A trapped particle with a non-parabolic dispersion

(a) A particle on the line has the energy K + x², with ħ = 1 and K = 9p⁶ − 2p⁴ + p³/4, where p is its momentum. Enclose its lowest level, written E₀.
(b) As in (a), with K = 9p⁶ − 2p⁴ + p³.
(c) As in (a), with K = 9p⁶ − 2p⁴ + 9p³.

Bounds are rounded outwards (lower ones down, upper ones up). Gaps and percentages come from the rounded numbers as printed.

(a) In momentum space the trap acts as the kinetic energy and K as the potential. Renaming p as x gives H = −d²/dx² + V. Here V = 9x⁶ − 2x⁴ + x³/4.

For real W(x), integrating ‖ψ′ + Wψ‖² by parts gives H = A†A + U, with A = d/dx + W and U = V + W′ − W². As A†A ≥ 0, E₀ ≥ inf U, and a number lies under U if the difference can be written with no negative term.

With W = ax, U = 9x⁶ − 2x⁴ + x³/4 − a²x² + a, and inf U is largest near a = 1.37. For W = 7x/4,
  W′ = 7/4 and W² = 49x²/16
  U = 9x⁶ − 2x⁴ + x³/4 − 49x²/16 + 7/4
  U − 5/8 = 9x⁶ − 2x⁴ + x³/4 − 49x²/16 + 9/8 = (x + 2/3)²[9x²(x − 2/3)² + 6(x − 31/48)² + 61/4224] + (245/792)(x + 1/7)² ≥ 0
so E₀ ≥ 5/8 > 0.62.

With W = bx³ + ax, U = (9 − b²)x⁶ − (2ab + 2)x⁴ + x³/4 + (3b − a²)x² + a, and inf U is largest near a = 1.62 and b = 1.63. For W = 8x³/5 + 8x/5,
  W′ = 24x²/5 + 8/5 and W² = 64x⁶/25 + 128x⁴/25 + 64x²/25
  U = 161x⁶/25 − 178x⁴/25 + x³/4 + 56x²/25 + 8/5
  U − 8/5 = 161x⁶/25 − 178x⁴/25 + x³/4 + 56x²/25 = (161/25)x²(x − 3/4)²(x + 3/4)² + (1/8)x²(x + 1)² + 99x²/1280 ≥ 0
so E₀ ≥ 8/5 = 1.6.

Upper bound. The mean energy of any trial state is at least E₀. Take ψ = φ = e^(−3x²/2), so that ψ′/φ = −3x. Averaging over the normalized φ², x is Gaussian with mean 0 and variance 1/6, so ⟨x²⟩ = 1/6, ⟨x³⟩ = 0, ⟨x⁴⟩ = 1/12 and ⟨x⁶⟩ = 5/72. Then
  kinetic = ⟨9x²⟩ = 3/2
  potential = ⟨9x⁶ − 2x⁴ + x³/4⟩ = 5/8 − 1/6 = 11/24
and E₀ ≤ 3/2 + 11/24 = 47/24 < 1.96.

So 1.60 ≤ E₀ ≤ 1.96, a gap of 20% of the zero-point energy (1.84). Numerically (uncertified) E₀ ≈ 1.809. On the same scale the lower bounds 0.62 and 1.60 miss it by 65% and 11%, and the upper by 8.2%.

(b) Here V = 9x⁶ − 2x⁴ + x³.

With W = ax, U = 9x⁶ − 2x⁴ + x³ − a²x² + a, and inf U is largest near a = 1.28. For W = 3x/2,
  W′ = 3/2 and W² = 9x²/4
  U = 9x⁶ − 2x⁴ + x³ − 9x²/4 + 3/2
  U − 1/2 = 9x⁶ − 2x⁴ + x³ − 9x²/4 + 1 = (x + 2/3)²[9x²(x − 2/3)² + 6(x − 7/12)² + 17/96] + (121/288)(x + 2/11)² ≥ 0
so E₀ ≥ 1/2 = 0.5.

With W = bx³ + ax, U = (9 − b²)x⁶ − (2ab + 2)x⁴ + x³ + (3b − a²)x² + a, and inf U is largest near a = 1.50 and b = 1.64. For W = 13x³/8 + 3x/2,
  W′ = 39x²/8 + 3/2 and W² = 169x⁶/64 + 39x⁴/8 + 9x²/4
  U = 407x⁶/64 − 55x⁴/8 + x³ + 21x²/8 + 3/2
  U − 3/2 = 407x⁶/64 − 55x⁴/8 + x³ + 21x²/8 = (407/64)x²(x² − 3/5)² + (121/160)x²(x + 80/121)² + 977x²/193600 ≥ 0
so E₀ ≥ 3/2 = 1.5.

Upper bound. Take ψ = φ = e^(−3x²/2), so that ψ′/φ = −3x. Averaging over the normalized φ², x is Gaussian with mean 0 and variance 1/6, so ⟨x²⟩ = 1/6, ⟨x³⟩ = 0, ⟨x⁴⟩ = 1/12 and ⟨x⁶⟩ = 5/72. Then
  kinetic = ⟨9x²⟩ = 3/2
  potential = ⟨9x⁶ − 2x⁴ + x³⟩ = 5/8 − 1/6 = 11/24
and E₀ ≤ 3/2 + 11/24 = 47/24 < 1.96.

So 1.50 ≤ E₀ ≤ 1.96, a gap of 24% of the zero-point energy (1.91). Numerically (uncertified) E₀ ≈ 1.801. On the same scale the lower bounds 0.50 and 1.50 miss it by 68% and 16%, and the upper by 8.3%.

(c) Here V = 9x⁶ − 2x⁴ + 9x³.

With W = ax³, U = (9 − a²)x⁶ − 2x⁴ + 9x³ + 3ax², and inf U is largest near a = 2.14. For W = 7x³/3,
  W′ = 7x² and W² = 49x⁶/9
  U = 32x⁶/9 − 2x⁴ + 9x³ + 7x²
  U + 1/2 = 32x⁶/9 − 2x⁴ + 9x³ + 7x² + 1/2 = (x + 1)²[(32/9)x²(x − 1)² + (46/9)(x − 11/92)² + 113/552] + (1/2)(x + 2/3)² ≥ 0
so E₀ ≥ −1/2 = −0.5.

With W = kx³ + bx + a, U = (9 − k²)x⁶ − (2bk + 2)x⁴ + (9 − 2ak)x³ + (3k − b²)x² − 2abx + b − a², and inf U is largest near a = 0.647, b = 0.744 and k = 1.96. For W = 11x³/5 + 3x/5 + 3/5,
  W′ = 33x²/5 + 3/5 and W² = 121x⁶/25 + 66x⁴/25 + 66x³/25 + 9x²/25 + 18x/25 + 9/25
  U = 104x⁶/25 − 116x⁴/25 + 159x³/25 + 156x²/25 − 18x/25 + 6/25
  U − 1/8 = (x + 1)²[(104/25)x²(x − 1)² + (92/25)(x − 25/184)² + 19201/432400] + (338/1175)(x + 5/52)² ≥ 0
so E₀ ≥ 1/8 > 0.12.

Upper bound. Take ψ = φ = e^(−3(x + 1/3)²/2), so that ψ′/φ = −3x − 1. Averaging over the normalized φ², x is Gaussian with mean −1/3 and variance 1/6, so ⟨x⟩ = −1/3, ⟨x²⟩ = 5/18, ⟨x³⟩ = −11/54, ⟨x⁴⟩ = 67/324 and ⟨x⁶⟩ = 1403/5832. Then
  kinetic = ⟨9x² + 6x + 1⟩ = 5/2 − 2 + 1 = 3/2
  potential = ⟨9x⁶ − 2x⁴ + 9x³⟩ = 1403/648 − 67/162 − 11/6 = −53/648
and E₀ ≤ 3/2 − 53/648 = 919/648 < 1.42.

So 0.12 ≤ E₀ ≤ 1.42, a gap of 31% of the zero-point energy (4.14). Numerically (uncertified) E₀ ≈ 0.958. On the same scale the lower bounds −0.50 and 0.12 miss it by 35% and 20%, and the upper by 11%.